Glauber dynamics of the Ising ferromagnet in a field on the square bilayer

Every site of the square bilayer (each site has 4 in-plane bonds and 1 interlayer bond) has a spin + or −. A configuration's weight has a factor 5/3 per in-plane bond with equal spins, 5/4 per interlayer bond with equal spins and 2 per +. At rate 1 each site is redrawn given the rest. Bound the generator's least nonzero decay rate Δ, for all large periodic systems whose sides are multiples of 6 cells.

All bounds and ranges are rounded outwards (lower limits down, upper ones up). The percentage width comes from the printed bounds.

Dobrushin's bound. A one-site difference between two coupled copies heals at rate 1. It spreads to a neighbour no faster than its influence, the total variation by which it changes that neighbour's law. So Δ ≥ 1 − Σ influence. Throughout, outside neighbours are treated as independent, even if shared or adjacent, which only adds cases. A site's law, as one neighbour (the partner) changes, with one row for each value of its odds:
other neighbours | odds +:− without the partner | P(+) if the partner is +, − | influence (decimals rounded up)
in-plane bond:
in-plane +++, interlayer + | 625:54 | 3125/3287, 125/143 | 0.0766
in-plane +++, interlayer − | 200:27 | 1000/1081, 40/49 | 0.1088
in-plane ++−, interlayer + | 25:6 | 125/143, 5/7 | 160/1001
in-plane ++−, interlayer − | 8:3 | 40/49, 8/13 | 128/637
in-plane +−−, interlayer + | 3:2 | 5/7, 9/19 | 32/133
in-plane +−−, interlayer − | 24:25 | 8/13, 72/197 | 640/2561
in-plane −−−, interlayer + | 27:50 | 9/19, 81/331 | 1440/6289
in-plane −−−, interlayer − | 216:625 | 72/197, 648/3773 | 0.1938
interlayer bond:
in-plane ++++ | 1250:81 | 3125/3287, 1000/1081 | 0.0257
in-plane +++− | 50:9 | 125/143, 40/49 | 405/7007
in-plane ++−− | 2:1 | 5/7, 8/13 | 9/91
in-plane +−−− | 18:25 | 9/19, 72/197 | 405/3743
in-plane −−−− | 162:625 | 81/331, 648/3773 | 0.0730
With the largest influences rounded up, 1 − (4·1/4 + 1·0.1083) is about −0.11, so it fails.

Pairs. Minus the generator is a sum H of projectors hₓ = 1 − (conditional average over site x), which commute unless adjacent, so H² ≥ H + Σ{h,h′} over bonds. Also {h,h′} ≥ −c(h + h′), with c the two sites' maximal correlation given the rest. The largest distinct values:
bond | their odds without each other | joint weights | c²
in-plane | 24:25, 24:25 | [[576,360], [360,625]] | 230400²/(936·985·936·985) = 0.0625
interlayer | 18:25, 18:25 | [[324,360], [360,625]] | 72900²/(684·985·684·985) = 0.01171
So the largest c on each bond equals the largest influence, and this gains nothing on Dobrushin.

The coefficient of h may depend on the other sites, which h leaves alone. An exact check shows {h,h′} + ah + a′h′ ≥ 0 with these a, listed by the site's odds without its partner, for partner +, −:
in-plane bond: 625:54 → 0.225, 0.013; 200:27 → 0.228, 0.036; 216:625 → 0.315, 0.217; 25:6 → 0.283, 0.065; 27:50 → 0.341, 0.201; 8:3 → 0.287, 0.102; 24:25 → 0.333, 0.179; 3:2 → 0.338, 0.142
interlayer bond: 1250:81 → 0.027, 0.014; 50:9 → 0.064, 0.031; 162:625 → 0.125, 0.059; 2:1 → 0.123, 0.058; 18:25 → 0.159, 0.074
Over its bonds, a site's a add up, for example, to 0.013 + 3·0.283 + 0.064 = 0.926 amid in-plane +++−, interlayer +; 2·0.065 + 2·0.338 + 0.123 = 0.929 amid in-plane ++−−, interlayer +; 0.036 + 3·0.287 + 0.031 = 0.928 amid in-plane +++−, interlayer −; 2·0.102 + 2·0.333 + 0.058 = 0.928 amid in-plane ++−−, interlayer −; 0.341 + 3·0.142 + 0.159 = 0.926 amid in-plane +−−−, interlayer +; 0.315 + 3·0.179 + 0.074 = 0.926 amid in-plane +−−−, interlayer −; 4·0.201 + 0.125 = 0.929 amid in-plane −−−−, interlayer +. The largest possible sum is 0.929, so Δ ≥ 0.071.

Clusters. A semidefinite program shares the products in H² among the bonds and the connected sets of k sites, so that each set's Σb{h,h′} + Σah is ≥ 0 for every boundary. Then Δ ≥ 1 − Σa, summed over the sets that contain a site.
k | shapes | boundary cases | Δ ≥ (each a constant) | Δ ≥ (each a depends on the neighbours) | unknowns in the latter | seconds
2 | 2 | 51 | fails (≈ −0.11) | 0.0751 | 26 | 0.04
3 | 2 | 427 | fails (≈ −0.075) | 0.121 | 107 | 0.8
4 | 7 | 4042 | fails (≈ −0.041) | 0.173 | 299 | 38
Without the positive products of non-neighbours, k = 4 gives 0.104.

Upper bound. Δ ≤ ⟨H²⟩/⟨H⟩ for any test function. Take Σεₓuₓ, with u = 1, −1 on +, − and ε of one sign. With dₓ = hₓuₓ, the ratio is 1 + 2Σ_bonds Re(ε*ε′)⟨dd′⟩/Σ_sites |ε|²⟨d²⟩. Each average lies between its extremes over all boundary conditions of a surrounding patch:
patch | ⟨d²⟩ | ⟨dd′⟩ in-plane | ⟨dd′⟩ interlayer | Δ ≤
10 sites (0.03 s) | 0.257 to 0.789 | −0.17 to −0.024 | −0.0727 to −0.0085 | 0.868
14 sites (0.05 s) | 0.266 to 0.719 | −0.159 to −0.025 | −0.0668 to −0.0089 | 0.849
20 sites (0.8 s) | 0.273 to 0.628 | −0.12 to −0.026 | −0.048 to −0.0095 | 0.820
Per cell, the last is 1 + (−8·0.026 − 2·0.0095)/(2·0.628). So 0.173 ≤ Δ ≤ 0.820, a width of 79% of the upper bound.